How much charge puts NHe⁸⁺'s 4fφ level at −2?

An electron in ℝ³ has H = −½Δ − λ(7/r_A + 2/r_B) in atomic units, with A and B fixed 1.5 apart. 4fφ is the lowest level with axial angular momentum 3. We enclose the coupling λ at which its energy is −2.

Bounds are rounded outwards (lower ones down, upper ones up), and the denominator ⟨P·WP⟩ is rounded down. Gaps come from the printed bounds.

Put ξ = (r_A+r_B)/1.5, η = (r_B−r_A)/1.5 and ψ = (x+iy)³e^(−1.5ξ)P(ξ,η), with AB along z. Times 2r_Ar_B, the equation becomes LP = λWP, with W = 13.5ξ + 7.5η ≥ 6 and
LP = −(ξ²−1)(P_ξξ − 3P_ξ) − 8ξ(P_ξ − 1.5P) − (1−η²)(P_ηη − 2.25P) + 8ηP_η.
L is symmetric for the weight [(ξ²−1)(1−η²)]³e^(−3ξ), under which ξ and η are independent, with ⟨ξ⟩ = 392/141, ⟨ξ²⟩ = 3559/423, ⟨η²⟩ = 1/9, ⟨η⁴⟩ = 1/33, ⟨η⁶⟩ = 5/429 and ⟨η⁸⟩ = 7/1287.

λ is the lowest eigenvalue of this problem, and Temple's bound needs a floor ρ under the second. The values of 1/λ are the eigenvalues of the attraction relative to −½Δ + 2. For one charge Z they are (1/2)Z times 1/4 (once), 1/5, 1/6, …, from hydrogen's levels at m = 3. By Weyl's inequality, the sum's second is at most A's second plus B's first. So 1/λ₂ ≤ (7/2)(1/5) + (1)(1/4), and ρ = 20/19 will do. Adding the two top ones already gives λ ≥ 8/9.

L acts as
L(1) = 2.25 + 12ξ − 2.25η²,
L(η) = 10.25η + 12ξη − 2.25η³,
L(η²) = −2 + 20.25η² + 12ξη² − 2.25η⁴,
so P = 2 + 2η + η² has LP = 2.5 + 24ξ + 20.5η + 24ξη + 15.75η² + 12ξη² − 4.5η³ − 2.25η⁴ and WP = 27ξ + 15η + 27ξη + 15η² + 13.5ξη² + 7.5η³.
Then ⟨P·LP⟩/⟨P·WP⟩ ≈ 177.4879/192.2024, the mean, is between 0.92344 and 0.92345, so λ ≤ 0.92345. The residual f = LP − 0.92WP is
2.5 − 0.84ξ + 6.7η − 0.84ξη + 1.95η² − 0.42ξη² − 11.4η³ − 2.25η⁴.
Averaged over η, f² is about 8.9063 − 5.3807ξ + 0.86775ξ², and its exact coefficients give ⟨f²⟩ ≤ 1.25. The variance is at most ⟨f²/W⟩/⟨P·WP⟩, and W ≥ 6 puts that under 1.25/(6×192.2024) ≤ 0.00109. Temple's bound, mean − variance/(ρ − mean), is λ ≥ 0.92344 − 0.00109/(20/19 − 0.92345) ≥ 0.9150.

Goerisch's device recovers what W ≥ 6 wastes: for any polynomial w, ⟨f²/W⟩ ≤ 2⟨fw⟩ − ⟨Ww²⟩ + ⟨(f−Ww)²⟩/6. From 0.209 at w = 0, the best w of degrees (0,1) in ξ and η gives 0.192 (λ ≥ 0.91570), (1,2) gives 0.108 (λ ≥ 0.91909), (1,4) gives 0.0493 (λ ≥ 0.92145), (2,6) gives 0.0388 (λ ≥ 0.92187) and (4,8) gives 0.0367 (λ ≥ 0.92196).

At w = 0, dropping any term but the 2 from 2 + 2η + η² leaves [0.643, 0.944] without 2η and [0.864, 0.926] without η².

Lehmann's method maximizes Temple's bound over all P of given degrees in ξ and η, still with ρ = 20/19. The small w has the same degrees as P, and the large w, which the gap refers to, one more in ξ and two more in η. Each row raises whichever degree turns out to help more.
degrees | λ ≥ (small w) | λ ≥ (large w) | λ ≤ | gap/λ | time
(0,0) | 0.706 | 0.895 | 0.943 | 5.2% | 1 ms
(0,1) | 0.8972 | 0.9179 | 0.9250 | 0.77% | 2 ms
(0,2) | 0.9168 | 0.9216 | 0.9234 | 0.20% | 3 ms
(1,2) | 0.92127 | 0.92250 | 0.92303 | 0.057% | 7 ms
(1,3) | 0.92253 | 0.92282 | 0.92296 | 0.015% | 10 ms
(2,3) | 0.922813 | 0.922905 | 0.922940 | 0.0038% | 30 ms
(2,4) | 0.922888 | 0.922920 | 0.922938 | 0.0020% | 40 ms
(3,4) | 0.9229265 | 0.9229331 | 0.9229366 | 0.00038% | 70 ms
(4,4) | 0.9229327 | 0.9229353 | 0.9229365 | 0.00013% | 0.1 s

By scaling, charges 7 and 2 at the distance 1.5λ have the energy (−2)/λ². By the virial theorem, distance times energy falls as they part, so NHe⁸⁺ at 1.5 has 4fφ below (−2)/0.922937 ≤ −2.166.